24 + 3 unequal charges on the sphere S⁵ with the long-range repulsion −r

27 classical particles lie on the unit sphere in ℝ⁶: 24 of kind A with charge q = 1 and 3 of kind B with charge q = 3. A pair at chord distance r has the energy qq′ times −r. Enclose the lowest total energy E₀.

Bounds are rounded outwards (lower ones down, upper ones up). Unless stated otherwise, gaps come from the printed bounds.

With t = x·y = 1 − r²/2, two unit charges have f(t) = −(2 − 2t)^(1/2). The zonal polynomials of S⁵ are P₁ = t, P₂ = (6t² − 1)/5, P₃ = (8t³ − 3t)/5, P₄ = (80t⁴ − 48t² + 3)/35, … By the addition theorem, Σ_ij z_i z_j P_k(t_ij) ≥ 0 for any weights z.

First take z = q. Then any h = Σ c_k P_k ≤ f with c₁, c₂, … ≥ 0 gives E₀ ≥ [1089c₀ − 51h(1)]/2, as Σq = 33 and Σq² = 51. That is the Delsarte–Yudin problem for M = 363/17 ≈ 21.353 equal particles. If their low multipoles vanished, a particle's partners would have Σ t^j = M⟨t^j⟩ − 1, with the uniform average ⟨t^j⟩, that is −1, 2.5588, −1, 0.3346, … The best h of degree m touches f at the nodes t of their Gauss or Radau rule, with weights w, and proves 25.5 Σ w f. The table uses the unrounded t and w.
m | t (w) | f(t) | lower bound
1 | −0.049 (20.35) | −1.449 | −751.8
2 | −1 (2.44), 0.081 (17.91) | −2.000, −1.356 | −743.91
3 | −0.547 (6.76), 0.199 (13.59) | −1.759, −1.266 | −742.073

A single h touches f at the same t for all pairs, whatever their charges. Instead give pairs of the kinds a and b their own h_ab = c_ab + Σ G_k[a, b] P_k ≤ f. If the matrices G_k are positive semidefinite, each multipole term T_k = ½ Σ_ij q_i q_j G_k[a_i, a_j] P_k(t_ij) is nonnegative, and E is a constant plus Σ_pairs qq′(f − h_ab) + Σ T_k. A certificate of degree 3, checked in interval arithmetic, is
h_AA = −1.38337 + 0.74 P₁ + 0.1619 P₂ + 0.0512 P₃
h_AB = −1.38619 + 0.7261 P₁ + 0.1402 P₂ + 0.0307 P₃
h_BB = −1.3902 + 0.7129 P₁ + 0.1215 P₂ + 0.0185 P₃
The G_k pass an exact positivity test, with determinants 0.00032, 1.5×10⁻⁵, 4.7×10⁻⁶. The constant is qq′c_ab for each pair, less ½q² Σ_k G_k[a, a] for each particle:
E₀ ≥ 276 × (−1.38337) + 216 × (−1.38619) + 27 × (−1.3902) − 12 × 0.9531 − 13.5 × 0.8529 = −741.71391.

Semidefinite programs give the best certificates. The middle columns are the dual optimum's nearest shell with at least 0.05 partners, as t (partners), and are uncertified.
degree | A around A | A around B | B around B | lower bound | seconds
1 | −0.012 (23) | −0.083 (24) | −0.158 (2) | −751.7 | 0.07
2 | 0.144 (19.95) | 0.017 (21.41) | −0.12 (2) | −743.72 | 0.1
3 | 0.333 (12.83) | 0.028 (22.95) | −0.122 (1.14) | −741.709 | 0.2
4 | 0.34 (12.31) | 0.069 (19.87) | −0.097 (1.55) | −741.580 | 0.2
7 | 0.34 (12.31) | 0.069 (19.86) | −0.097 (1.55) | −741.580 | 0.2
14 | 0.34 (12.31) | 0.069 (19.86) | −0.097 (1.55) | −741.580 | 0.5

The best of 800 numerical descents has its nearest pairs in these ranges (up to four in a row).
pairs | t (partners) | energy of all such pairs
A around A | 0.48 to 0.14 (11.5), 0.06 (0.25), −0.04 (0.25), −0.14 to −0.17 (0.67) | −388.3535
A around B | 0.16 to −0.15 (21.33), −0.37 (1), −0.55 (1), −0.81 (0.67) | −308.9652
B around B | −0.03 (0.67), −0.09 (0.67), −0.99 (0.67) | −44.1590
So −741.580 ≤ E₀ ≤ −741.477. Relative to the correlation energy (the 25.42 saved over random positions), the gap is 2.3% with a single h of degree 3, and with matrices 40% at degree 1, 8.8% at 2, 0.91% at 3, 0.41% at 4, 0.41% at 7 and 0.41% at 14.

From unrounded values, the last gap comes from f − h on AA pairs (32%), f − h on AB pairs (28%), T₄ (22%), T₂ (11%) and other terms, each no larger (7% in all). In the degree-14 certificate, the top eigenvectors of G₁, G₂, …, times the charges, weight a B 2.93, 2.42, 1.32, −0.73 times as much as an A, against the charge ratio 3.